An organic radical with 16 nuclei, in a field

An electron spin 1/2 has H = 300 Sᶻ + Σ A S·I (model values, MHz) with 6 × ²H (I = 1, A = 1), 9 × ²H (I = 1, A = −6) and 1 × ¹³C (I = 1/2, A = −20). Bound the lowest energy E at M = Sᶻ + Σ Iᶻ = −6, 0 and 11.

Bounds are rounded outwards (lower ones down, upper ones up), and the pieces' minima and the coefficients in Hψ/ψ are rounded down. Gains and percentages come from the printed bounds.

A star of bonds has no sign problem, so by Perron–Frobenius each group's total spin K is maximal in the lowest state, K = (6, 9, 1/2). Give each a piece A S·K + βSᶻ − μm, with m = Sᶻ + Kᶻ. These sum to H − μM if Σβ = 300 + 2μ, and then E ≥ μM + the sum of their minima. Their lower Breit–Rabi levels are −A/4 − μm − ½√(A²(K+½)² + 2Aβm + β²), or AK/2 ± β/2 − μm in the stretched states m = ±(K+½). With μ = 0, β = (300, 0, 0) gives E ≥ −153.010 − 27.000 − 5.000 = −185.01 at every M.

Barta's bound is E ≥ min Hψ/ψ for any ψ > 0, with the off-diagonal elements made negative. View a group as 2K qubits with n up, and take ψ = Π zⁿ. To the diagonal energy, flip-flops add −Σ|A|z(2K − n)/2 with the electron up, and −Σ|A|n/(2z) with it down.

M = −6. The basis state Sᶻ = −1/2, Kᶻ = (4, −9, −1/2) gives E ≤ −(300 + 1×4 + 6×9 + 20×1/2)/2 = −184. With μ = −0.495 the minima are:
  A = 1, β = 308.12, at m = 7/2: −0.25 + 1.7325 − ½√(6.5² + 2156.84 + 308.12²) ≥ −154.352
  A = −6, β = −8.14, at m = −19/2 (stretched): −27 + 4.07 − 4.7025 ≥ −27.633
  A = −20, β = −0.97, at m = 0: 5 − ½√(20² + 0.97²) ≥ −5.012
So E ≥ −154.352 − 27.633 − 5.012 + 2.97 = −184.027. With z = (50.58, 0.8548, 0.9564), Hψ/ψ is at least:
  electron up, Σn = 9: −180.204 + 25.79n₁ − 0.436n₂ − 0.436n₃, least at (0, 9, 0): −184.128
  electron down, Σn = 10: −179 − 0.51n₁ − 0.51n₂ − 0.456n₃, least at (10, 0, 0): −184.1
So E ≥ −184.128 by Barta. Diagonalizing 40 states certifies [−184.0240659, −184.0240658], with ⟨Kᶻ⟩ ≈ (4.00, −9.00, −0.50).

M = 0. The basis state Sᶻ = −1/2, Kᶻ = (6, −5, −1/2) gives E ≤ −(300 + 1×6 + 6×5 + 20×1/2)/2 = −173. With μ = 2.63 the minima are:
  A = 1, β = 21, at m = 11/2: −0.25 − 14.465 − ½√(6.5² + 231 + 21²) ≥ −28.078
  A = −6, β = 278, at m = −13/2: 1.5 + 17.095 − ½√(57² + 21684 + 278²) ≥ −141.262
  A = −20, β = 6.26, at m = −1 (stretched): −5 − 3.13 + 2.63 ≥ −5.500
So E ≥ −28.078 − 141.262 − 5.500 = −174.84. With z = (35.98, 7.164, 1.348), Hψ/ψ is at least:
  electron up, Σn = 15: −437.216 + 18.49n₁ + 18.492n₂ + 3.48n₃, least at (12, 2, 1): −174.872
  electron down, Σn = 16: −179 − 0.514n₁ + 2.581n₂ + 2.581n₃, least at (12, 4, 0): −174.844
So E ≥ −174.872 by Barta. Diagonalizing 52 states certifies [−174.61653, −174.61652], with ⟨Kᶻ⟩ ≈ (6.00, −5.01, −0.49).

M = 11. The basis state Sᶻ = −1/2, Kᶻ = (6, 6, −1/2) gives E ≤ −(300 + 1×6 − 6×6 + 20×1/2)/2 = −140. With μ = 3.3 the minima are:
  A = 1, β = 13, at m = 11/2: −0.25 − 18.15 − ½√(6.5² + 143 + 13²) ≥ −27.811
  A = −6, β = 285, at m = 11/2: 1.5 − 18.15 − ½√(57² − 18810 + 285²) ≥ −144.775
  A = −20, β = 8.6, at m = −1 (stretched): −5 − 4.3 + 3.3 ≥ −6.000
So E ≥ −27.811 − 144.775 − 6.000 + 36.3 = −142.286. With z = (104.4, 18.57, 1.396), Hψ/ψ is at least:
  electron up, Σn = 26: −1464.14 + 52.7n₁ + 52.71n₂ + 3.96n₃, least at (12, 13, 1): −142.55
  electron down, Σn = 27: −179 − 0.505n₁ + 2.838n₂ + 2.836n₃, least at (12, 14, 1): −142.492
So E ≥ −142.55 by Barta. Diagonalizing 20 states certifies [−142.01460, −142.01459], with ⟨Kᶻ⟩ ≈ (6.00, 5.98, −0.48).

Each bound's distance from the upper end of E's enclosure, relative to that end's gain below the basis state. The last two bounds optimize a log ψ that is quadratic in the n's:
M | gain | pieces | Barta | quadratic, lower | quadratic, upper
−6 | 0.0240658 | 12% | 432% | −184.0240662 (<0.01%) | −184.0240658 (<0.01%)
0 | 1.61652 | 14% | 16% | −174.649 (2.0%) | −174.61645 (<0.01%)
11 | 2.01459 | 13% | 27% | −142.0210 (0.32%) | −142.01443 (<0.01%)